Sturmian bounds for He₃H₅¹⁰⁺ as a centred pentagonal bipyramid

Nucleus 1 (charge 2) is at (0,0,0); nuclei 2–6 (charge 1) are at height z = 0, 3 from the z axis, at azimuths 0°, 72°, …, 288°; nucleus 7 (charge 2) is at (0,0,3); nucleus 8 (charge 2) is at (0,0,−3). They are held fixed. An electron in ℝ³, at distances r₁, …, r₈ from them, has H = −½Δ − 2/r₁ − 1/r₂ − … − 1/r₆ − 2/r₇ − 2/r₈ in atomic units. We enclose its ground energy E.

Bounds are rounded outwards (lower ones down, upper ones up), and the ratios Mv/v up for E's lower bound and down for its upper one. Gaps and percentages of −E come from the printed bounds.

The point group D₅h makes the sites within {2–6} and {7,8} equivalent. The table gives the distances Rᵢⱼ, the potential of the other charges Zⱼ, and ⟨H⟩ (rounded up) in each nucleus's own 1s orbital. Distances, overlaps and matrices are shown rounded, but used unrounded.
site | to 1 | to 2 | to 3 | to 4 | to 5 | to 6 | to 7 | to 8 | Σ Zⱼ/Rᵢⱼ | 1s energy
1 | 0 | 3 | 3 | 3 | 3 | 3 | 3 | 3 | 3.00 | −4.99
2 | 3 | 0 | 3.53 | 5.71 | 5.71 | 3.53 | 4.24 | 4.24 | 2.53 | −3.01
7 | 3 | 4.24 | 4.24 | 4.24 | 4.24 | 4.24 | 0 | 6 | 2.18 | −4.17
Site 1 gives E ≤ −4.99, and merging all 11 units of charge gives E ≥ −60.5.

In the inner product of −½Δ + k²/2, k/rᵢ = Σₙ Pᵢₙ/n, where Pᵢₙ projects on the n² Sturmians of shell n about site i (hydrogen orbitals, all with exponent k). So H ≥ −k²/2 exactly when K = Σ ZᵢPᵢₙ/n is at most k (Birman–Schwinger). Past shell N, replacing 1/n by 1/(N+1) raises K and gives a lower bound on E, while replacing it by 0 gives an upper bound. As Σₙ Pᵢₙ = 1, either leaves a finite matrix.

For N = 1, K ≤ 5.5 + ½Σ ZᵢPᵢ₁, and that sum's nonzero eigenvalues are those of Mᵢⱼ = S(Rᵢⱼ)Zⱼ, with the overlap S(R) = (1+kR)e^(−kR). For a positive v, the top one lies between the least and greatest (Mv)ᵢ/vᵢ (Collatz–Wielandt). At k = 6.6, S(3) = 5.2×10⁻⁸ and the rest are under 0.0005. With v = 1 the greatest ratio is 2.001. So K ≤ 5.5 + 2.001/2 ≤ 6.6, and E ≥ −21.78.
For the upper bound, K ≥ Σ ZᵢPᵢ₁. At k = 2, S(3) = 0.017, S(3.53) = 0.0070, S(4.24) = 0.0020 and the rest are under 0.0005. Here are M, with its columns summed over equivalent sites, and a v:
M | 1 | 2–6 | 7,8 | v | Mv/v
1 | 2 | 0.087 | 0.069 | 1 | 2.069
2 | 0.035 | 1.014 | 0.008 | 0 | –
7 | 0.035 | 0.010 | 2.000 | 1 | 2.034
So K reaches 2.034 ≥ 2, and E ≤ −2.

More shells, with k tuned, give these bounds in interval arithmetic. Only functions invariant under D₅h are needed, as the ground state is positive.
N | functions | tail 11/(N+1) | lower | upper | gap/(−E) | time
1 | 3 | 11/2 | −21.2 | −2.0 | 385% | 50 ms
2 | 8 | 11/3 | −12.6 | −2.1 | 211% | 40 ms
3 | 17 | 11/4 | −9.04 | −2.59 | 129% | 60 ms
4 | 29 | 11/5 | −7.23 | −3.17 | 82% | 40 ms
6 | 69 | 11/7 | −5.61 | −4.31 | 26% | 60 ms
8 | 136 | 11/9 | −5.22 | −4.76 | 9.2% | 90 ms
12 | 372 | 11/13 | −5.07 | −4.92 | 3.0% | 0.4 s
16 | 789 | 11/17 | −5.028 | −4.966 | 1.2% | 1.4 s
20 | 1438 | 11/21 | −5.016 | −4.981 | 0.70% | 5.4 s
From N = 12 to 20 the gap falls like N^−2.8. At N = 20 the printed upper bound still doesn't beat site 1's single orbital, −4.99. An uncertified Ritz calculation in 371 Gaussians gives −5.002.

A cut only misprices the weight beyond it. Here, uncertified, are the N = 20 trial state's weights ⟨Pᵢₙ⟩ in percent, the Gaussians' ⟨1/rᵢ⟩ = −∂E/∂Zᵢ, and the same derivative of the N = 2 lower bound.
site | n=1 | 2 | 3 | 4 | 5 | 6 | 7 | 8 | n>8 | ⟨1/rᵢ⟩ | at N=2
1 | 79.6 | 18.2 | 1.9 | 0.2 | 0.1 | <0.1 | <0.1 | <0.1 | <0.1 | 1.99 | 3.33
2 | <0.1 | 0.1 | 1.0 | 5.4 | 16.6 | 26.9 | 20.5 | 8.4 | 21.1 | 0.333 | 1.67
7 | 0.1 | 0.2 | 1.1 | 5.5 | 16.3 | 26.3 | 20.6 | 8.9 | 21.0 | 0.336 | 2.50
So ⟨−½Δ⟩ ≈ −5.002 + 2×1.99 + 5×0.333 + 4×0.336 ≈ 2.0. Cutting only some sites from 16 shells to 2 drops the lower bound from −5.028 to −8.179 for {2–6} (63% of −E), −7.355 for {7,8} (47%) and −5.239 for {1} (4.2%).